Lowest level of a decomino with free and hard walls

A · · · ·
B C D E F
G H I J ·

In the union of these 10 unit squares, a particle has the energy ∫|∇ψ|² + ∮αψ², so that ∂ψ/∂n + αψ = 0 on the boundary. Here α = ∞ (hard, ψ = 0) along the right of J and the bottom of F; and α = 0 (free, or Neumann) on every other wall. Bound the lowest eigenvalue λ, in the continuum. How does λ respond to a change of one wall?

Bounds are rounded outwards (lower ones down, upper ones up). Gaps come from the printed bounds.

Along a straight run of squares, the energy per unit probability is at least the lowest level of an interval with the same length and end coefficients.

direction | runs | length | α at the ends | level ≥
along x | A | 1 | 0, 0 | 0
along x | BCDEF | 5 | 0, 0 | 0
along x | GHIJ | 4 | 0, ∞ | 0.1542
along y | ABG | 3 | 0, 0 | 0
along y | CH, DI, EJ | 2 | 0, 0 | 0
along y | F | 1 | 0, ∞ | 2.4674

No square's two runs are cheaper than A's, so slicing gives only λ ≥ 0.

From above, try a piecewise bilinear ψ with these corner values:

20 20  ·  ·  ·  ·
19 18 13  7  3  1
18 17 13  7  0  0
18 17 13  7  0  ·

Summed over A to J, ∫|∇ψ|² = (16 + 12 + 124 + 216 + 204 + 34 + 6 + 96 + 216 + 294)/6 = 203 and ∫ψ² = (13348 + 11670 + 8434 + 3708 + 750 + 52 + 11028 + 8148 + 3708 + 588)/36 = 3413/2. So λ ≤ 406/3413 ≤ 0.1190.

Hersch's method gives each shared edge its own number p, and adds p∫ψ² over that edge to the energy on one side and −p∫ψ² on the other, which changes nothing in total. Each square then separates into intervals with these Robin coefficients at their ends (α at walls), and λ is at least the lowest square's level. The table gives each interval's two coefficients and its ground state, with rounded constants and coordinates measured within the square, and adds up the exact levels, each rounded down.

square | x ends: ground state | y ends: ground state | level ≥
A | (0, 0): 1 | (0.113, 0): cos(0.330(1−y)) | 0.1088
B | (0, 0.201): cos(0.434x) | (0.04, −0.113): cosh(0.282y + 0.14) | 0.1882 − 0.0795 = 0.1087
C | (−0.201, 0.358): cos(0.284x + 0.62) | (0.029, 0): cos(0.169(1−y)) | 0.0807 + 0.0287 = 0.1094
D | (−0.358, 0.688): sin(0.275(1−x) + 0.38) | (0.035, 0): cos(0.186(1−y)) | 0.0753 + 0.0345 = 0.1098
E | (−0.688, 1.399): sinh(0.451(1−x) + 0.33) | (0.35, 0): cos(0.559(1−y)) | −0.2039 + 0.3127 = 0.1088
F | (−1.399, 0): cosh(1.54(1−x)) | (∞, 0): sin(πy/2) | −2.3568 + 2.4674 = 0.1106
G | (0, 0.157): cos(0.386x) | (0, −0.04): cosh(0.201y) | 0.1491 − 0.0406 = 0.1085
H | (−0.157, 0.361): cos(0.371x + 0.40) | (0, −0.029): cosh(0.171y) | 0.1378 − 0.0293 = 0.1085
I | (−0.361, 0.826): sin(0.380(1−x) + 0.43) | (0, −0.035): cosh(0.188y) | 0.1442 − 0.0355 = 0.1087
J | (−0.826, ∞): sin(0.710(1−x)) | (0, −0.35): cosh(0.628y) | 0.5041 − 0.3950 = 0.1091

Hence λ ≥ 0.1085, set by G and H. Subdividing tightens this. Each row below uses the optimal p on its grid for the lower bound, and Rayleigh–Ritz with piecewise biquadratic functions for the upper one. Graded parts grow as 1:3:5:… from both ends.

parts per side | numbers p | functions | lower | upper | gap/upper | time
1 | 12 | 52 | 0.1089 | 0.1135 | 4.1% | 7 ms
2 equal | 64 | 184 | 0.1108 | 0.1131 | 2.0% | 20 ms
4 graded | 288 | 688 | 0.11207 | 0.11280 | 0.65% | 40 ms
8 graded | 1216 | 2656 | 0.11253 | 0.11276 | 0.20% | 0.1 s
16 graded | 4992 | 10432 | 0.112688 | 0.112750 | 0.055% | 0.6 s

With a single wall changed, the same two methods give these enclosures of λ, for seven of the eight walls.

wall | α | lower | upper
bottom of F | ∞ → 0 | 0.1024 | 0.1040
right of J | ∞ → 0 | 0.0781 | 0.0805
right of F | 0 → ∞ | 0.1135 | 0.1137
top of CDEF | 0 → ∞ | 0.484 | 0.503
right of A | 0 → ∞ | 0.3516 | 0.3611
bottom of GHIJ | 0 → ∞ | 0.4321 | 0.4324
top of A | 0 → ∞ | 0.2669 | 0.2672